Replacing the long-range repulsion in a 13-dot piece of the square lattice by a short-range lower bound

The dots, with one orbital each, lie on a square grid:

 1   2   3
 4       5   6   7   8
 9  10  11      12  13

The 14 nearest-neighbour bonds are 1–2–3, 5–6–7–8, 9–10–11, 12–13, 1–4, 3–5, 4–9, 5–11, 7–12 and 8–13. The Hamiltonian is H = −t Σ hᵢⱼ + U Σ nᵢ↑nᵢ↓ + Σ Vᵢⱼnᵢnⱼ, where hᵢⱼ = Σσ (c†ᵢσ cⱼσ + h.c.) hops along a bond. Here t = 1 and U = 12, so energies are in units of t. The last sum has each pair of dots once. At r spacings apart, Vᵢⱼ is 4/r rounded to 0.01.

E₀ is the lowest energy of this finite extended Hubbard model with three electrons. How much of the repulsion can a short-range model keep, while staying below it as an operator?

Bounds are rounded outwards (lower ones down, upper ones up), and the uniform repulsion W is rounded down. Errors come from the printed numbers.

Up to one-body terms the repulsion is ½Σᵢⱼ Vᵢⱼnᵢnⱼ, with Vᵢᵢ = U. Some of its rows are:
dot 1: 12.00, 4.00, 2.00, 4.00, 1.79, 1.26, 0.97, 0.78, 2.00, 1.79, 1.41, 0.89, 0.74
dot 2: 4.00, 12.00, 4.00, 2.83, 2.83, 1.79, 1.26, 0.97, 1.79, 2.00, 1.79, 1.11, 0.89
dot 3: 2.00, 4.00, 12.00, 1.79, 4.00, 2.83, 1.79, 1.26, 1.41, 1.79, 2.00, 1.41, 1.11
dot 4: 4.00, 2.83, 1.79, 12.00, 2.00, 1.33, 1.00, 0.80, 4.00, 2.83, 1.79, 0.97, 0.78
dot 5: 1.79, 2.83, 4.00, 2.00, 12.00, 4.00, 2.00, 1.33, 1.79, 2.83, 4.00, 1.79, 1.26
dot 6: 1.26, 1.79, 2.83, 1.33, 4.00, 12.00, 4.00, 2.00, 1.26, 1.79, 2.83, 2.83, 1.79

Put xᵢ = nᵢ − ρᵢ, with ρ = (0.3, 0.22, 0.23, 0.25, 0.22, 0.06, 0.19, 0.31, 0.32, 0.21, 0.19, 0.18, 0.32) rounded from the density of H's numerical ground state, so that Σxᵢ = 0; all eigenvalues below are on such neutral vectors. If V − W is positive semidefinite on them, dropping ½x·(V − W)x can only lower the energy. This is Onsager's argument, and it leaves the repulsion W and a one-body potential. The simpler model's ground state, tried in the full H, also gives an upper bound. A uniform on-site W can be as large as V's least eigenvalue, 6.634, whose charge pattern is (0.03, −0.01, −0.06, −0.05, 0.27, −0.37, 0.61, −0.42, 0.06, −0.06, 0.0005, −0.34, 0.34). With W = 6.63, the dropped term's mean in H's numerical ground state is spread over V's eigenvectors as follows.

eigenvalue v | ⟨x²⟩ along it | ½(v − 6.63)⟨x²⟩
6.634 | 0.2067 | 0.0004
6.911 | 0.2323 | 0.033
7.039 | 0.2386 | 0.049
7.156 | 0.2403 | 0.063
7.559 | 0.2058 | 0.096
8.437 | 0.2542 | 0.230
9.056 | 0.2566 | 0.311
9.501 | 0.2721 | 0.391
10.075 | 0.1606 | 0.277
13.440 | 0.0911 | 0.310
14.065 | 0.0769 | 0.286
19.599 | 0.0129 | 0.084

A small semidefinite program then chooses, for each of three ranges, a W that is positive semidefinite on neutral vectors and makes that mean nearly least, and V − W ⪰ 0 is checked exactly after rounding. The longest-ranged W is not shown. The table has each entry where some W isn't 0.

dot or pair | V | W on-site | W up to one bond
1 | 12.00 | 7.09 | 9.32
2 | 12.00 | 6.79 | 8.25
3 | 12.00 | 6.99 | 9.12
4 | 12.00 | 6.69 | 8.25
5 | 12.00 | 6.95 | 8.05
6 | 12.00 | 6.78 | 6.57
7 | 12.00 | 5.71 | 8.41
8 | 12.00 | 7.05 | 9.55
9 | 12.00 | 7.10 | 9.29
10 | 12.00 | 6.83 | 8.23
11 | 12.00 | 6.73 | 9.05
12 | 12.00 | 6.79 | 8.36
13 | 12.00 | 7.10 | 9.62
1–2 | 4.00 | 0 | 1.12
1–4 | 4.00 | 0 | 1.17
2–3 | 4.00 | 0 | 1.24
3–5 | 4.00 | 0 | 1.00
4–9 | 4.00 | 0 | 1.16
5–6 | 4.00 | 0 | 0.61
5–11 | 4.00 | 0 | 1.09
6–7 | 4.00 | 0 | 0.95
7–8 | 4.00 | 0 | 1.10
7–12 | 4.00 | 0 | 0.58
8–13 | 4.00 | 0 | 1.64
9–10 | 4.00 | 0 | 1.11
10–11 | 4.00 | 0 | 1.23
12–13 | 4.00 | 0 | 1.16

Each interacting model's energy is certified by Cholesky factorization in every spin sector, in about 0.1 s. The best determinant found gives −1.356, which is 0.279 above the last row's upper bound. Errors are measured from that bound, as shares of this correlation energy.

W | largest eigenvalue of V − W | dropped term's mean in H's state | Σ⟨nᵢ↑nᵢ↓⟩ in the simpler model | E₀ ≥ | E₀ ≤ | lower bound's error
none (Hartree) | 19.60 | 9.581 | 0.29 | −12.877 | 4.038 | 4029%
uniform on-site | 12.97 | 2.130 | 0.03 | −4.094 | −0.302 | 881%
on-site | 12.85 | 1.884 | 0.04 | −3.948 | −0.134 | 829%
up to one bond | 8.67 | 0.535 | 0.01 | −2.310 | −1.291 | 242%
up to two bonds | 5.52 | 0.219 | 0.002 | −1.866 | −1.620 | 83%
all of V | 0.00 | 0.000 | 0.001 | −1.636 | −1.635 | –

Cutting V off in the fluctuations x, while keeping the one-body potential, isn't safe. Taking U alone or U and the bonds' Vᵢⱼ as W leaves least eigenvalues of −5.37 and −5.02 in V − W, and gives energies of about 2.081 and −0.637, both above E₀.